The magnetization curve of a spin-½ Heisenberg strip with three sites, two squares and one octagon per cell

Each cell n ∈ ℤ has spins aₙ, bₙ and cₙ of length ½ (ħ = 1), and

H = H₀ − h Sᶻ_total, with H₀ = Σₙ [aₙ·cₙ + cₙ·aₙ₊₂ + 0.5 (aₙ·aₙ₊₁ + bₙ·cₙ₊₁ + cₙ·bₙ₊₁)].

Bound M, the ground state's Sᶻ per cell, for h ≥ 0.

Bounds on energies, M and h are rounded outwards (lower ones down, upper ones up). Widths come from the printed bounds.

Let e(h) be the ground-state energy per cell. At h = 2, the translates of

K = 0.4 a₂·c₂ + 0.6 a₃·c₃ + c₁·a₃ + 0.5 a₂·a₃ + 0.5 b₂·c₃ + 0.4 c₁·b₂ + 0.1 c₂·b₃ − 0.5 aᶻ₂ − 1.5 aᶻ₃ − 1.8 bᶻ₂ − 0.2 bᶻ₃ − cᶻ₁ − 0.4 cᶻ₂ − 0.6 cᶻ₃

add up to H. The lowest sectors of K begin at −2.318 for total Sᶻ = ½ (35 states), −2.511002 for 3/2 (21), −2.502 for 5/2 (7) and −2.125 for 7/2 (1). So e(2) ≥ −2.512.

Below, L ≤ e comes in the same way from clusters of up to ten spins, with the best added operator that cancels between translates. These are separate certificates, which are not printed, and L(2) = −2.428 improves on the bound from K. A matrix-product state with ⟨H₀⟩ ≤ ε and magnetization m (both rounded safely) gives e ≤ U = ε − hm, rounded up. Reversing all spins shows that M ≥ 0 for h > 0. A ground state at h is a trial state at h′, so (h′ − h)M ≤ U(h) − L(h′), and the best h′ on each side gives the last column. A cluster certificate proves M = 1.5 for h > 2.823.

h | ε | m | U | L | proved M
0 | −1.2208 | 0 | −1.2208 | −1.28 | within ±0.40
0.25 | −1.1878 | 0.2905 | −1.2604 | −1.319 | 0 to 0.56
0.5 | −1.1384 | 0.4271 | −1.3519 | −1.422 | 0.14 to 0.62
0.75 | −1.0953 | 0.5 | −1.4703 | −1.544 | 0.30 to 0.69
1 | −1.0339 | 0.5669 | −1.6008 | −1.674 | 0.37 to 0.78
1.25 | −0.9138 | 0.6736 | −1.7558 | −1.815 | 0.44 to 0.88
1.5 | −0.7741 | 0.7753 | −1.937 | −1.989 | 0.52 to 0.99
1.75 | −0.6116 | 0.8752 | −2.1432 | −2.194 | 0.65 to 1.07
2 | −0.4107 | 0.9822 | −2.3751 | −2.428 | 0.77 to 1.19
2.25 | −0.154 | 1.1029 | −2.6355 | −2.677 | 0.88 to 1.28
2.5 | 0.1649 | 1.2371 | −2.9278 | −2.966 | 1.00 to 1.38
2.75 | 0.5669 | 1.3898 | −3.255 | −3.271 | 1.15 to 1.48
3 | 0.875 | 1.5 | −3.625 | −3.625 | 1.5

The trial magnetization rises at every step of this grid until it saturates.

At h = 1.5, the rows 1 and 2 give (−1.674 + 1.937)/0.5 ≤ M ≤ (−1.937 + 2.428)/0.5. That interval depends on the cluster (a run of sites in the order a₁, b₁, c₁, a₂, …) as follows. The row c₁…c₃ beats the −2.512 of K on the same cluster, because K has only simple weights and no other added operator.

best of up to three clusters of each length, by the sum of both L | L(1) | L(2) | M(1.5) | width, as a part of saturation | time
b₁…a₃ | −2.131 | −2.631 | 0 to 1.39 | 93% | 0.09 s
c₁…c₃ | −1.729 | −2.497 | 0.41 to 1.12 | 47% | 0.2 s
c₁…a₄ | −1.698 | −2.484 | 0.47 to 1.10 | 42% | 0.4 s
a₁…c₃ | −1.701 | −2.434 | 0.47 to 1.00 | 35% | 2 s
first table (up to 10 spins) | −1.674 | −2.428 | 0.52 to 0.99 | 31% | 11 s

The rounded table can't prove an exactly flat plateau, but it limits how wide one can be. A state of magnetization M has ⟨H₀⟩ ≥ L + hM for every row of the first table. To be a ground state it must lie at or below every trial energy, which is possible only between the fields listed here for chosen values of M.

M | ⟨H₀⟩ ≥ | lowest h | highest h
0 | −1.28 | 0 | (−1.1878 + 1.28)/0.2905 ≤ 0.32
1/2 | −1.169 | (−1.169 + 1.2208)/0.5 ≥ 0.10 | (−0.7741 + 1.169)/(0.7753 − 0.5) ≤ 1.44
1 | −0.427 | (−0.427 + 0.7741)/(1 − 0.7753) ≥ 1.54 | (0.1649 + 0.427)/(1.2371 − 1) ≤ 2.50